Casimir bounds for a Heisenberg magnet in a field on an open ladder of three rungs

Site i has spin sᵢ and spin vector Sᵢ (ħ = 1). Enclose the lowest eigenvalue E₀ of
  H = S₁·S₂ + 2S₁·S₃ + 2S₂·S₄ + S₃·S₄ + 2S₃·S₅ + 2S₄·S₆ + S₅·S₆ − 3Σᵢ Sᵢᶻ, with spin 3/2 on sites 1, 2, 5 and 6; 2 on sites 3 and 4

Giving each term its own lowest eigenvalue, E₀ ≥ −159/2. Larger blocks can do better, and the addition of angular momenta solves some of them.

If the spins of two groups of sites add up to p ≥ q, the scalar product of their spin vectors is at least −q(p + 1). Two groups of sites whose spins add up to p and q have, at total spin S, a scalar product of at least [S(S+1) − p(p+1) − q(q+1)]/2. When a block's field μ equals one of its allowed values of S, S(S+1)/2 − μS is least there. Allowing single bonds to take shares of the field, write H as the sum of the left sides in
  S₁·S₂ − 2(S₁ + S₂)ᶻ ≥ (6 − 2·(15/4))/2 − 4 = −19/4
  (4/3)S₁·S₃ ≥ −(4/3)·(3/2)·3 = −6
  (2/3)[S₁·S₃ − (3/2)(S₁ + S₃)ᶻ] ≥ (2/3)[(15/4 − 15/4 − 6)/2 − 9/4] = −7/2
  (4/3)S₂·S₄ ≥ −6
  (2/3)[S₂·S₄ − (3/2)(S₂ + S₄)ᶻ] ≥ −7/2
  S₃·S₄ − (S₃ + S₄)ᶻ ≥ (2 − 2·6)/2 − 1 = −6
  (4/3)S₃·S₅ ≥ −6
  (2/3)[S₃·S₅ − (3/2)(S₃ + S₅)ᶻ] ≥ (2/3)[(15/4 − 6 − 15/4)/2 − 9/4] = −7/2
  (4/3)S₄·S₆ ≥ −6
  (2/3)[S₄·S₆ − (3/2)(S₄ + S₆)ᶻ] ≥ −7/2
  S₅·S₆ − 2(S₅ + S₆)ᶻ ≥ −19/4
The shared terms add up: −1·2 − (2/3)·(3/2) = −3 for S₁ᶻ, S₂ᶻ; 4/3 + 2/3 = 2 for S₁·S₃, S₂·S₄, S₃·S₅, S₄·S₆; −(2/3)·(3/2) − 1 − (2/3)·(3/2) = −3 for S₃ᶻ, S₄ᶻ; −(2/3)·(3/2) − 1·2 = −3 for S₅ᶻ, S₆ᶻ. So E₀ ≥ −107/2 = −53.5.

Allowing stars (a site with some of its neighbours), write H as the sum of the left sides in
  (2/5)[S₁·S₂ − (S₁ + S₂)ᶻ] ≥ (2/5)[(2 − 2·(15/4))/2 − 1] = −3/2
  (1/5)[S₃·S₄ − 2(S₃ + S₄)ᶻ] ≥ (1/5)[(6 − 2·6)/2 − 4] = −7/5
  (2/5)[S₅·S₆ − (S₅ + S₆)ᶻ] ≥ −3/2
  (3/5)S₁·(S₂ + S₃) ≥ −(3/5)·(3/2)·(9/2) = −81/20
  (13/10)[S₃·(S₁ + S₅) − 2(S₁ + S₃ + S₅)ᶻ] ≥ (13/10)[(6 − 6 − 12)/2 − 4] = −13
  (1/10)S₃·(S₁ + S₄ + S₅) ≥ −(1/10)·2·6 = −6/5
  (13/10)[S₄·(S₂ + S₆) − 2(S₂ + S₄ + S₆)ᶻ] ≥ −13
  (7/10)S₄·(S₂ + S₃ + S₆) ≥ −(7/10)·2·6 = −42/5
  (3/5)S₅·(S₃ + S₆) ≥ −81/20
Here 2/5 + 3/5 = 1 for S₁·S₂, S₅·S₆; −2/5 − (13/10)·2 = −3 for S₁ᶻ, S₂ᶻ, S₅ᶻ, S₆ᶻ; 1/5 + 1/10 + 7/10 = 1 for S₃·S₄; −(1/5)·2 − (13/10)·2 = −3 for S₃ᶻ, S₄ᶻ; 3/5 + 13/10 + 1/10 = 2 for S₁·S₃; 13/10 + 1/10 + 3/5 = 2 for S₃·S₅; 13/10 + 7/10 = 2 for S₂·S₄, S₄·S₆. So E₀ ≥ −481/10 = −48.1.

Allowing bipartite blocks (two groups with every bond between them), write H as the sum of the left sides in
  (1/2)[S₁·S₂ − 2(S₁ + S₂)ᶻ] ≥ (1/2)[(6 − 2·(15/4))/2 − 4] = −19/8
  (1/2)[S₅·S₆ − 2(S₅ + S₆)ᶻ] ≥ −19/8
  S₃·(S₁ + S₅) ≥ −2·4 = −8
  (1/2)[S₃·(S₁ + S₅) − 2(S₁ + S₃ + S₅)ᶻ] ≥ (1/2)[(6 − 6 − 12)/2 − 4] = −5
  S₄·(S₂ + S₆) ≥ −8
  (1/2)[S₄·(S₂ + S₆) − 2(S₂ + S₄ + S₆)ᶻ] ≥ −5
  (1/2)[(S₁ + S₄)·(S₂ + S₃) − 2(S₁ + S₂ + S₃ + S₄)ᶻ] ≥ (1/2)[(6 − 2·(63/4))/2 − 4] = −67/8
  (1/2)[(S₃ + S₆)·(S₄ + S₅) − 2(S₃ + S₄ + S₅ + S₆)ᶻ] ≥ −67/8
Here 1/2 + 1/2 = 1 for S₁·S₂, S₅·S₆, S₃·S₄; −(1/2)·2 − (1/2)·2 − (1/2)·2 = −3 for S₁ᶻ, S₂ᶻ, S₅ᶻ, S₆ᶻ, S₃ᶻ, S₄ᶻ; 1 + 1/2 + 1/2 = 2 for S₁·S₃, S₃·S₅, S₂·S₄, S₄·S₆. So E₀ ≥ −95/2 = −47.5.

For an upper bound, take the state with
  S₂ + S₃ + S₆ (spin 5) and S₁ + S₄ + S₅ (spin 5) coupled to spin 2 up, with scalar product −27 and ⟨S₁ᶻ⟩ = ⟨S₂ᶻ⟩ = ⟨S₅ᶻ⟩ = ⟨S₆ᶻ⟩ = 3/10, ⟨S₃ᶻ⟩ = ⟨S₄ᶻ⟩ = 2/5
In a group of sites at its largest spin p, Sᵢ acts as sᵢ/p times the group's spin, and an inner bond gives sᵢsⱼ. The moments follow from a rule: if spins p and q are coupled to total spin S with Sᶻ = S, the first has the mean z component [S(S+1) + p(p+1) − q(q+1)]/(2S + 2). This gives ⟨H⟩ = −243/100 + 2·(−81/25) + 2·(−81/25) − 108/25 + 2·(−81/25) + 2·(−81/25) − 243/100 − 3·2 = −411/10 = −41.1.

Hence −47.5 ≤ E₀ ≤ −41.1, a gap of 16% of the trial energy's depth below the spectrum's mean (at 0). Numerically (uncertified) E₀ ≈ −42.5205, so the lower bound has 78% of the slack.